The vorticity at which a superconducting ring nucleates in a non-uniform field

The linearized Ginzburg–Landau operator H = (−i∇ − A)² acts on the continuum ring 1/2 < r < 1, with ∂ψ/∂r = 0 at r = 1/2 and ∂ψ/∂r = −½ψ at r = 1. The field is B = 4 − 16r², in the hole too, so A_φ = 2r − 4r³. Which angular factor e^(imφ) has the lowest level E, and what is E?

Bounds are rounded outwards (lower ones down, upper ones up). Gaps come from the printed numbers.

The enclosed flux is Φ = 2r² − 4r⁴ quanta, and sector m has the potential (m − Φ)²/r². Since −2 ≤ Φ ≤ 0.25, any m < −2 or m > 1 has a higher potential everywhere than the nearer of those two, and can't be lowest. Put r = 1/2 + ½x and call the radial function f(x). For f > 0 obeying the boundary conditions, a sector's lowest level lies within the range of Hf/f (Barta). When its numerator and denominator are expanded in x^j(1 − x)^(n − j), with n the larger degree, Hf/f is a weighted mean of the ratios of their coefficients. Numerical solutions suggest separating the sectors at 2.5.

m = 0: Hf = [−(16 + 16x)f″ − 16f′ + (1 − x − 7x² − x³ + 15x⁴ + 17x⁵ + 7x⁶ + x⁷)f]/(4 + 4x), with f′(1) = −(1/4)f(1) and f′(0) = 0.
  f = 24 − 3x² − 5x³ + 4x⁴, f′ = −6x − 15x² + 16x³,
  Hf/f = (120 + 648x − 219x² − 1050x³ + 390x⁴ + 442x⁵ + 100x⁶ − 106x⁷ − 46x⁸ + 30x⁹ + 23x¹⁰ + 4x¹¹)/(96 + 96x − 12x² − 32x³ − 4x⁴ + 16x⁵).
The ratios are 120/96 ≈ 1.25, 1968/1152 ≈ 1.71, 12861/6228 ≈ 2.07, 45939/20020 ≈ 2.29, 101466/42508 ≈ 2.39, 146896/62596 ≈ 2.35, 143284/65252 ≈ 2.20, 95260/48188 ≈ 1.98, 43384/24740 ≈ 1.75, 13552/8428 ≈ 1.61, 2832/1720 ≈ 1.65, 336/160 ≈ 2.10, all below 2.5.

m = −2: Hf = [−(16 + 32x + 16x²)f″ − (16 + 16x)f′ + (81 − 72x² − 72x³ − 2x⁴ + 32x⁵ + 24x⁶ + 8x⁷ + x⁸)f]/(4 + 8x + 4x²).
  f = 4 + x² − x³, f′ = 2x − 3x²,
  Hf/f = (292 − 31x² − 225x³ − 80x⁴ + 128x⁵ + 166x⁶ + 66x⁷ − 4x⁸ − 16x⁹ − 7x¹⁰ − x¹¹)/(16 + 32x + 20x² + 4x³ − 4x⁴ − 4x⁵).
The ratios are 292/16 ≈ 18.25, 3212/208 ≈ 15.44, 16029/1220 ≈ 13.14, 47676/4264 ≈ 11.18, 93364/9868 ≈ 9.46, 125568/15872 ≈ 7.91, 117652/18092 ≈ 6.50, 76720/14600 ≈ 5.25, 34656/8164 ≈ 4.24, 10912/3008 ≈ 3.63, 2384/656 ≈ 3.63, 288/64 ≈ 4.50, all above 2.5.

m = −1: Hf = [−(16 + 32x + 16x²)f″ − (16 + 16x)f′ + (25 − 40x² − 40x³ + 6x⁴ + 32x⁵ + 24x⁶ + 8x⁷ + x⁸)f]/(4 + 8x + 4x²).
  f = 8 + 3x² − 3x³ − x⁴ + x⁵, f′ = 6x − 9x² − 4x³ + 5x⁴,
  Hf/f = (104 + 475x² + 165x³ − 561x⁴ − 119x⁵ + 370x⁶ + 142x⁷ − 62x⁸ − 74x⁹ − 13x¹⁰ + 13x¹¹ + 7x¹² + x¹³)/(32 + 64x + 44x² + 12x³ − 16x⁴ − 16x⁵ + 4x⁶ + 4x⁷).
The ratios are 104/32 ≈ 3.25, 1352/480 ≈ 2.82, 8587/3308 ≈ 2.60, 35134/13872 ≈ 2.53, 101574/39484 ≈ 2.57, 214480/80504 ≈ 2.66, 334236/120860 ≈ 2.77, 384840/135136 ≈ 2.85, 326088/112420 ≈ 2.90, 201440/68664 ≈ 2.93, 88992/29912 ≈ 2.98, 26944/8800 ≈ 3.06, 5056/1568 ≈ 3.22, 448/128 ≈ 3.50, all above 2.5.

m = 1: Hf = [−(16 + 32x + 16x²)f″ − (16 + 16x)f′ + (9 + 24x² + 24x³ + 22x⁴ + 32x⁵ + 24x⁶ + 8x⁷ + x⁸)f]/(4 + 8x + 4x²).
  f = 9 − x², f′ = −2x,
  Hf/f = (113 + 96x + 271x² + 216x³ + 174x⁴ + 264x⁵ + 194x⁶ + 40x⁷ − 15x⁸ − 8x⁹ − x¹⁰)/(36 + 72x + 32x² − 8x³ − 4x⁴).
The ratios are 113/36 ≈ 3.14, 1226/432 ≈ 2.84, 6220/2300 ≈ 2.70, 19400/7160 ≈ 2.71, 41068/14444 ≈ 2.84, 61592/19744 ≈ 3.12, 66480/18532 ≈ 3.59, 51296/11800 ≈ 4.35, 27184/4880 ≈ 5.57, 8896/1184 ≈ 7.51, 1344/128 ≈ 10.50, all above 2.5.

So the ground state has m = 0. Polynomials fitted to flatten Hf/f about the numerical energies, checked exactly, for it and for m = −1, which lies about 0.981 higher:
degree | E ≥ | E ≤ | m = −1 level ≥ | ≤ | E's gap/splitting | seconds
3 | 1.3 | 3.4 | 2.0 | 5.2 | 2.1 | 0.01
4 | 1.66 | 2.27 | 2.69 | 3.22 | 0.62 | 0.02
6 | 1.9539 | 1.9590 | 2.923 | 2.953 | 0.0052 | 0.02
8 | 1.95585 | 1.95680 | 2.9368 | 2.9380 | 9.7e-4 | 0.03
11 | 1.9563203 | 1.9563224 | 2.937383 | 2.937396 | 2.1e-6 | 0.05

The candidate sectors' lowest levels are about 7.127 (m = −2), 2.937 (m = −1), 1.956 (m = 0) and 4.666 (m = 1).

The lowest sector as B is scaled:
factor | m | lower | upper
0.3 | 0 | 1.2989 | 1.2990
0.55 | 0 | 1.4547 | 1.4548
0.85 | 0 | 1.7585 | 1.7586
1 | 0 | 1.9563 | 1.9564
1.1 | 0 | 2.1044 | 2.1045